Particular solutions in a notched hexagon

The vertices are A(0, 0), B(7, 2), C(5, 4), D(2, 5), E(0, 3) and F(2, 2), anticlockwise. Enclose the lowest eigenvalues of the continuum −∇² with hard walls.

Bounds are rounded outwards (lower ones down, upper ones up), and the relative error ε is rounded up.

In polar coordinates about a corner, with θ = 0 on the next side and continuous across the polygon, write [ν] = J_ν(1.18r) sin νθ. If ν is a multiple of 180°/angle, this vanishes on both adjacent sides. The sum u of the terms below solves −∇²u = 1.18²u exactly, and is fitted to be small on the walls. Every fit starts from an accurate finite-element estimate of the level.

corner | angle | terms | r, θ at (3.5, 3) | value there
A | 29.05° | −3.78[6.195] | 4.610, 24.7° | −0.2711
B | 60.95° | −1.46[2.953] | 3.640, 29.1° | −0.6319
C | 153.43° | 0.73[1.173] + 0.11[2.346] − 0.59[3.519] | 1.803, 52.1° | 0.3868
D | 116.57° | 0.91[1.544] − 0.74[3.088] + 0.02[4.633] | 2.500, 81.9° | 0.5587
E | 71.57° | −1.24[2.515] | 3.500, 26.6° | −0.4884
F | 288.43° | 1.14[0.624] − 0.8[1.248] − 1.08[1.872] + 1.07[2.496] + 1.66[3.120] − 1.2[3.744] − 1.1[4.368] | 1.803, 168.7° | 1.4468

side | u at its midpoint, corner by corner | proved bound on its size along the side
AB | 0.221 − 0.046 + 0.054 − 0.220 = 0.009 | 0.029
BC | −1.2001 + 0.0628 + 0.3289 + 0.8077 = −0.0007 | 0.038
CD | 0.7881 − 0.2342 − 0.3756 − 0.1744 = 0.0039 | 0.018
DE | −0.0769 + 0.3742 − 0.2606 − 0.0376 = −0.0009 | 0.017
EF | 0.0264 + 0.2600 − 0.2975 + 0.0161 = 0.0050 | 0.013
FA | 0.1041 − 0.1781 − 0.3622 + 0.4347 = −0.0015 | 0.019

On the disc of radius 1.4 about (3.5, 3), the angular mean of u is 1.001 J₀(1.18r), whose square integrates to 1.001²π×1.4²(J₀² + J₁²), with J₀ = 0.426 and J₁ = 0.575 at the rim. So ‖u‖ ≥ 1.77. Then ε = (wall maximum)√area/‖u‖ ≤ 0.038√17.5/1.77 ≤ 0.090, and Moler–Payne puts a level between 1.18²/(1 ± ε), in [1.27, 1.54]. It is λ₁, since finite elements prove λ₂ ≥ 2.74. Longer sums, with the wavenumber refitted, give:

terms | relative error ε | lower | upper | time
24 | 0.017 | 1.369 | 1.417 | 0.5 s
32 | 0.0057 | 1.384 | 1.401 | 0.6 s
40 | 0.0018 | 1.3903 | 1.3954 | 0.6 s
48 | 0.00062 | 1.3919 | 1.3937 | 0.7 s

With one corner left out and all 40 terms placed at the others, ε is 0.71 without F (ν = 0.624), 0.031 without C (ν = 1.173), 0.011 without D (ν = 1.544), 0.0019 without E (ν = 2.515), 0.0014 without A (ν = 6.195) and 0.0011 without B (ν = 2.953).

Higher levels are enclosed in the same way, and numbered by finite-element bounds on their neighbours.

level | the one before ≤ | the next ≥ | ε, 48 terms | enclosure
2 | 1.40 | 3.78 | 0.00068 | 2.7707 to 2.7745
3 | 2.78 | 4.60 | 0.0014 | 3.849 to 3.860
4 | 3.86 | 6.25 | 0.0013 | 4.676 to 4.689